Two-electron density-matrix bounds for the thiopyrylium ion (C₅H₅S⁺), (12e, 12o)

The model geometry is planar C2v, with these bond lengths in Å: C1–C2, C1–C5 1.39; C2–C3, C4–C5 1.37; C3–S, C4–S 1.69; C1–H1 1.08; C2–H2, C5–H5 1.08; C3–H3, C4–H4 1.08. Angles: C5–C1–C2 123°, C3–C2–C1 123°, H2–C2–C1 119°, H3–C3–C2 121°. H is the Coulomb Hamiltonian of 12 electrons in the 12 natural orbitals of a ¹A₁ CASSCF/6-31G solution, with 19 inner orbitals (11 a₁, 1 b₁, 7 b₂) kept full. This finite model is defined by its integrals in double precision, and its lower bounds say nothing about the continuum.

Orbitals (C2v labels; main atomic weights):
1 (a₁): σ(C3–H3, C4–H4); C3/C4 2p 35%, H3/H4 1s 34%, C3/C4 2s 19%
2 (b₂): σ(C3–H3, C4–H4); C3/C4 2p 43%, H3/H4 1s 41%
3 (a₁): σ(C1–H1); C1 2p 38%, H1 1s 37%
4 (b₁): π(C–C, C–S); S 3p 37%, C3/C4 2p 36%
5 (b₁): π(C1–C2, C1–C5); C1 2p 35%, S 3p 34%, C2/C5 2p 31%
6 (a₂): π(C2–C3, C4–C5); C3/C4 2p 57%, C2/C5 2p 43%
7 (b₁): π*(C–S); C3/C4 2p 39%, C1 2p 33%
8 (a₂): π*(C2–C3, C4–C5); C2/C5 2p 57%, C3/C4 2p 43%
9 (b₁): π*(C–C); C2/C5 2p 46%, C1 2p 25%
10 (a₁): σ*(C1–H1); H1 1s 51%, C1 2p 21%
11 (a₁): σ*(C3–H3, C4–H4); H3/H4 1s 53%, C3/C4 2p 19%
12 (b₂): σ*(C3–H3, C4–H4); H3/H4 1s 56%, C3/C4 2p 24%

The determinant Φ with occupations |222222000000⟩ lies at −589.3810 hartree. E is H's lowest singlet eigenvalue, in millihartree (mEh) from there, and −E will be called the correlation energy. How closely does each positivity condition bound E, and what does it forbid?

Energy bounds are rounded outwards (lower ones down, upper ones up). The gaps and percentages that follow come from the printed numbers, and are rounded down where marked ≥.

⟨H⟩ is linear in the one- and two-electron density matrices (the moments), so its minimum under conditions that every state obeys is a lower bound, here certified in interval arithmetic. The minimizing moments are called the optimum. With annihilators a, occupations n = a†a and their total N, ⟨B†B⟩ ≥ 0 for any linear combination B of monomials aa (D), a†a† (Q) or a†a (G). For aaa (T1) or a†aa (T2), the three-electron terms cancel in ⟨B†B + BB†⟩ ≥ 0. The moments are spin-invariant, and obey the sum rules ⟨X(N − 12)⟩ = ⟨XS_z⟩ = 0 for X = 1 or a†a. So the 12 electrons form 21 singlet and 45 triplet pairs, as do the 12 holes. The 1,446 distinct moments fill blocks of these sizes.
operators | A₁ | A₂ | B₁ | B₂
D, Q, spin 0 | 26 | 16 | 20 | 16
D, Q, spin 1 | 14 | 16 | 20 | 16
G, spin 0 | 40 | 32 | 40 | 32
G, spin 1 | 40 | 32 | 40 | 32
T1, spin 1/2 | 148 | 138 | 148 | 138
T1, spin 3/2 | 52 | 58 | 52 | 58
T2, spin 1/2 | 448 | 416 | 448 | 416
T2, spin 3/2 | 200 | 196 | 200 | 196

H couples Φ by V = 90 mEh to a function with occupations |222211110000⟩ that lies Δ = 675 above it, so those two alone reach about Δ/2 − √(V² + Δ²/4) = −12. Full CI (57,008 ¹A₁ functions) gives a state Ψ with the leading weights |222222000000⟩ 0.868, |222211110000⟩ 0.018, |222202200000⟩ 0.017, |222220020000⟩ 0.016, |222121011000⟩ 0.0097, |222112101000⟩ 0.0060 and occupations 1.981, 1.981, 1.981, 1.959, 1.917, 1.903, 0.098, 0.085, 0.039, 0.019, 0.018, 0.018. Ψ proves E ≤ −130.558 and is numerically exact, so a lower bound's gap to that is its own slack. Among cheaper upper bounds, CISD (193 functions) gives −118.5, CISDT (1,523 functions) gives −119.7 and CISDTQ (7,174 functions) gives −130.05.

In the ladder, Pauli caps each spin orbital at one electron. An eigenvalue is the least value of a condition's mean square over B with coefficients of norm 1, and the last column has those below −10⁻⁵ of the next two conditions, at each optimum.
conditions | E ≥ | gap | gap over −E | seconds | eigenvalues
D | −9158 | 9027.442 | 6915% | 1.1 | Q −5.0, G −30
D+Pauli | −6331 | 6200.442 | 4749% | 1.1 | Q −1.0, G −10
DQ | −2836 | 2705.442 | 2072% | 1.0 | G −5.0, T1 −0.50
DG | −166.0 | 35.442 | 27% | 1.3 | Q −0.054, T1 −0.056
DQG | −154.8 | 24.242 | 19% | 1.5 | T1 −0.020, T2 −0.027
DQG+T1 | −137.40 | 6.842 | 5.2% | 4.6 | T2 −0.0050
DQG+T2 | −131.568 | 1.010 | 0.77% | 39 | T1 −0.00028
DQG+T1+T2 | −131.521 | 0.963 | 0.74% | 46 | –

D alone lets orbital 2 [σ(C3–H3, C4–H4)] hold 5.87 electrons, and Pauli closes 31% of the D gap.

The D+Pauli optimum violates Q, for example on orbital 1 [σ(C3–H3, C4–H4)]. For B = a†₁↑a†₁↓, B†B = (1−n₁↑)(1−n₁↓) = 1 − n₁↑ − n₁↓ + n₁↑n₁↓ has the mean 0.003 in Ψ, but −0.980 in that optimum. In all, Q closes 56% of the D+Pauli gap. Imposing this inequality alone gives E ≥ −6319, or 0.3% of the gain from Q.

The DQ optimum violates G, for example on orbitals 1 [σ(C3–H3, C4–H4)] and 9 [π*(C–C)]. For B = a†₁↑a₉↑, B†B = (1−n₁↑)n₉↑ = n₉↑ − n₁↑n₉↑ has the rounded mean 0.000 in Ψ, but −1.507 in that optimum. In all, G closes 99.1% of the DQ gap. Imposing this inequality alone gains next to nothing. All of G on these 2 orbitals gains next to nothing.

The DG optimum violates Q, for example on orbitals 5 [π(C1–C2, C1–C5)] and 7 [π*(C–S)]. Take B₁ = a†₇↑a†₇↓ and B₂ = a†₅↑a†₅↓.
rounded mean of | Ψ | DG
B₁†B₁ = (1−n₇↑)(1−n₇↓) = 1 − n₇↑ − n₇↓ + n₇↑n₇↓ | 0.931 | 0.915
B₂†B₂ = (1−n₅↑)(1−n₅↓) = 1 − n₅↑ − n₅↓ + n₅↑n₅↓ | 0.024 | 0.015
B₁†B₂ = a₇↓a₇↑a†₅↑a†₅↓ = a†₅↑a†₅↓a₇↓a₇↑ | −0.131 | −0.155
In the last column the cross term's size exceeds the Cauchy–Schwarz limit √(0.915×0.015) = 0.117. For B = B₁ + 5B₂, ⟨B†B⟩ = 0.915 + 25×0.015 − 10×0.155 = −0.260, against 0.221 in Ψ. In all, Q closes 32% of the DG gap. Imposing this 2×2 block alone gains next to nothing. All of Q on these 2 orbitals gains next to nothing.

The DQG optimum violates T1, for example on orbitals 5 [π(C1–C2, C1–C5)], 6 [π(C2–C3, C4–C5)] and 8 [π*(C2–C3, C4–C5)]. Take B₁ = a₈↑a₅↓a₅↑ and B₂ = a₈↑a₆↓a₆↑ (braces are anticommutators).
rounded mean of | Ψ | DQG
{B₁†, B₁} = n₅↑n₅↓n₈↑ + (1−n₅↑)(1−n₅↓)(1−n₈↑) = 1 − n₅↑ − n₅↓ − n₈↑ + n₅↑n₅↓ + n₅↑n₈↑ + n₅↓n₈↑ | 0.0489 | 0.0457
{B₂†, B₂} = n₆↑n₆↓n₈↑ + (1−n₆↑)(1−n₆↓)(1−n₈↑) | 0.0129 | 0.0041
{B₁†, B₂} = [n₈↑ + (1−n₈↑)]a†₅↑a†₅↓a₆↓a₆↑ = a†₅↑a†₅↓a₆↓a₆↑ | 0.0131 | 0.0188
In the last column the cross term's size exceeds the Cauchy–Schwarz limit √(0.0457×0.0041) = 0.0137. For B = B₁ − 2B₂, ⟨B†B + BB†⟩ = 0.0457 + 4×0.0041 − 4×0.0188 = −0.0131, against 0.0481 in Ψ. In all, T1 closes 72% of the DQG gap. Imposing this 2×2 block alone gains next to nothing. All of T1 on these 3 orbitals gains next to nothing.

The DQG optimum violates T2, for example on orbitals 6 [π(C2–C3, C4–C5)], 7 [π*(C–S)] and 8 [π*(C2–C3, C4–C5)]. Take B₁ = a†₆↓a₈↓a₇↑ and B₂ = a†₇↓a₈↓a₆↑.
rounded mean of | Ψ | DQG
{B₁†, B₁} = (1−n₆↓)n₇↑n₈↓ + n₆↓(1−n₇↑)(1−n₈↓) = n₆↓ − n₆↓n₇↑ − n₆↓n₈↓ + n₇↑n₈↓ | 0.906 | 0.895
{B₂†, B₂} = n₆↑(1−n₇↓)n₈↓ + (1−n₆↑)n₇↓(1−n₈↓) | 0.016 | 0.001
{B₁†, B₂} = −[n₈↓ + (1−n₈↓)]a†₇↑a†₇↓a₆↓a₆↑ = −a†₇↑a†₇↓a₆↓a₆↑ | 0.071 | 0.077
In the last column the cross term's size exceeds the Cauchy–Schwarz limit √(0.895×0.001) = 0.030. For B = B₁ − 8B₂, ⟨B†B + BB†⟩ = 0.895 + 64×0.001 − 16×0.077 = −0.273, against 0.794 in Ψ. In all, T2 closes 96% of the DQG gap. Imposing this 2×2 block alone gains next to nothing. All of T2 on these 3 orbitals gives E ≥ −154.6, or 0.9% of the gain from T2.

T2 closes 86% of the DQG+T1 gap. Its eigenvalue −0.0050 at that optimum belongs to B = 0.29 a†₉↓a₈↓a₈↑ + 0.24 a†₉↓a₇↓a₇↑ + 0.23 a†₆↓a₈↑a₄↓ − 0.22 n₅↓a₇↑ + 0.18 a†₄↓a₆↓a₆↑ + …

The optima's moments, here and above, are uncertified. In this selection, n with no arrow counts both spins, and S is an orbital's spin.
rounded mean of | Ψ | DQG+T1+T2 | DQG+T1 | DQG | DQ
n₁ | 1.981 | 1.981 | 1.979 | 1.978 | 1.000
n₂ | 1.981 | 1.980 | 1.977 | 1.978 | 1.000
n₃ | 1.981 | 1.980 | 1.977 | 1.977 | 1.000
n₄ | 1.959 | 1.958 | 1.958 | 1.947 | 1.000
n₅ | 1.917 | 1.915 | 1.910 | 1.895 | 1.000
n₆ | 1.903 | 1.900 | 1.896 | 1.881 | 1.000
n₇ | 0.098 | 0.102 | 0.112 | 0.124 | 1.000
n₈ | 0.085 | 0.088 | 0.094 | 0.102 | 1.000
n₉ | 0.039 | 0.040 | 0.039 | 0.052 | 1.000
n₁₀ | 0.019 | 0.019 | 0.020 | 0.022 | 1.000
n₁₁ | 0.018 | 0.019 | 0.019 | 0.021 | 1.000
n₁₂ | 0.018 | 0.019 | 0.019 | 0.022 | 1.000
a†₇↑a†₇↓a₅↓a₅↑ | −0.131 | −0.131 | −0.131 | −0.142 | 0.000
a†₈↑a†₈↓a₆↓a₆↑ | −0.128 | −0.128 | −0.128 | −0.132 | 0.000
a†₁₀↑a†₁₀↓a₃↓a₃↑ | −0.073 | −0.074 | −0.076 | −0.081 | 0.000
S₆·S₇ | −0.016 | −0.016 | −0.017 | −0.027 | 0.000
S₅·S₈ | −0.015 | −0.015 | −0.018 | −0.022 | 0.000

So −131.521 ≤ E ≤ −130.558. CISD provably holds at least 118.5/154.8 ≥ 76.5% of the correlation energy by DQG, and 118.5/131.521 ≥ 90.0% by DQG+T1+T2.